Bosons with frustrated hopping on the maple-leaf lattice at filling 1/2

Each site of the infinite maple-leaf lattice (the 3.3.3.3.6 tiling, whose bonds form disjoint hexagons, disjoint triangles and dimers) holds any number of bosons, n = b†b. A site has 2 hexagon bonds, 2 triangle bonds and 1 dimer bond.
H = Σ_hexagon K_ij + 2 Σ_triangle K_ij + Σ_dimer K_ij + Σ u_i, with K_ij = b_i†b_j + h.c. and u = 5n(n − 1).
Bound e, the lowest energy per site at mean density ⟨n⟩ = 1/2.

Bounds and percentage ranges are rounded outwards (lower ends down, upper ends up). Gaps and other percentages come from the printed numbers.

Anderson's bound writes H as a sum of overlapping cluster Hamiltonians h, each at least its lowest level. A chemical potential handles the density: replacing u by v = u + 3n shifts e by 1.5. Each h conserves N = Σ n, so small N can be diagonalized (levels at or near the minimum are rounded down, to certified floors). For the tail of large N, h is bounded by a sum of one-site floors, since ±K_ij ≤ n_i + n_j.
A hexagon bond has h = K₁₂ + (1/7)(v₁ + v₂). On |0, 2⟩, |1, 1⟩, |2, 0⟩ it is [16/7, √2, 0; √2, 6/7, √2; 0, √2, 16/7]. For N = 0…2 the lowest levels are 0, −0.5715, −0.552. For whole n the floor is (5/7)n² − (9/7)n ≥ n − 12/7 on each end, so h ≥ N − 24/7, which is at least −0.4286 from N = 3 on.
A triangle bond has 2 times the h of a hexagon bond.
A dimer bond has the same h as a hexagon bond.
So e ≥ −1.5 − 0.5715 − 1.143 + 1/2 × (−0.5715) ≥ −3.501.

For the star of bonds around a site, let h be 0.56u + 2.14n at the centre, plus the mean of 0.12u + 0.7n + K over its 2 hexagon neighbours, plus the mean of 0.26u + 1.36n + 2K over its 2 triangle neighbours, plus 0.06u + 0.35n + 0.5K for its dimer neighbour. For N = 0…6 the lowest levels are 0, −0.482, −0.666, −0.672, −0.534, −0.254, 0.176, and none is below 0.760 from there to N = 9. For whole n the floor is 2.8n² − 4.16n ≥ n − 2.36 on the centre, 0.3n² − 0.45n ≥ n − 1.7 on each of 2 tips, 0.65n² − 0.97n ≥ n − 1.34 on each of 2 tips and 0.3n² − 0.45n ≥ n − 1.7 on one tip, so h ≥ N − 10.14, which is at least −0.14 from N = 10 on. The stars add up to H with u replaced by u + 4.55n, so e ≥ −2.275 − 0.672 ≥ −2.947.

Trial states bound e from above. The best Gutzwiller product of one-site states that was found has probabilities P(0), P(1), … ≈ 0.495, 0.475, 0.030, <0.001, … with |⟨b⟩| = 0.66 on 4 of 12 sites, and 0.553, 0.431, 0.016, <0.001, … with |⟨b⟩| = 0.61 on 4 of 12 sites, and 0.522, 0.455, 0.023, <0.001, … with |⟨b⟩| = 0.63 on 4 of 12 sites; its phases are optimized over a 12-site cell. From its unrounded amplitudes, on-site energy 0.2353 and hopping −1.3486 give e ≤ −1.113. Products of clusters of 2 sites, holding 1/6 of the hexagon bonds and 1/3 of the triangle bonds, give −1.139. Those of 3 sites, holding all the triangle bonds, give −1.184.

In the table, a cluster's bonds first have equal weights within a class, each with its share of its ends. Then each u, n and bond gets its own weight. The chemical potential is optimized for every entry. Sectors up to the listed N (lower for a row's smaller clusters) are certified one by one. A star's rim is the bonds among its tips. An asterisk means that the tail's floor is reached, so a higher N could do better. Gaps from the reweighted bounds to −1.184 are relative to T = 1.37, the size of the hopping energy in the cluster product.
clusters | sites | N ≤ | states in the largest sector | e ≥ (equal) | e ≥ (reweighted) | gap | seconds
bonds | 2, 2, 2 | 24 | 25 | −3.501 | −3.501 | 169% | 0.4
pairs of adjacent bonds of one class + dimer bonds | 3, 3, 2 | 5 | 21 | −3.164 | −3.128 | 142% | 0.2
triangles | 3, 3 | 10 | 66 | −1.732 | −1.645* | 34% | 0.9
two triangles on one bond | 4, 4 | 8 | 165 | −2.013 | −1.570 | 28% | 2
stars | 6 | 9 | 2002 | −2.949 | −2.947 | 129% | 7
stars with their rims | 6 | 11 | 4368 | −1.802 | −1.476* | 21% | 41

For the stars with their rims, leaving the weights of n, of u or of the bonds unoptimized gives −1.495, −1.483 or −1.715. With all weights free, also making equivalent sites agree on every P(n) up to n = 4 adds nothing visible. Thus −1.476 ≤ e ≤ −1.184, and the Gutzwiller bound is too high by 5.1% to 27% of T.

With the hopping scaled by s, using reweighted two triangles on one bond:
s | e ≥ | Gutzwiller e ≤ | its largest |⟨b⟩|
1/4 | −0.353 | −0.226 | 0.55
1/2 | −0.740 | −0.489 | 0.59
3/4 | −1.148 | −0.787 | 0.63
5/4 | −2.003 | −1.459 | 0.68
3/2 | −2.442 | −1.821 | 0.70
2 | −3.334 | −2.575 | 0.72
As e is concave in s, the true hopping energy at s = 1 is at least (−3.334 + 1.184)/1 = −2.15 and at most (−1.184 + 0.353)/0.75 = −1.108.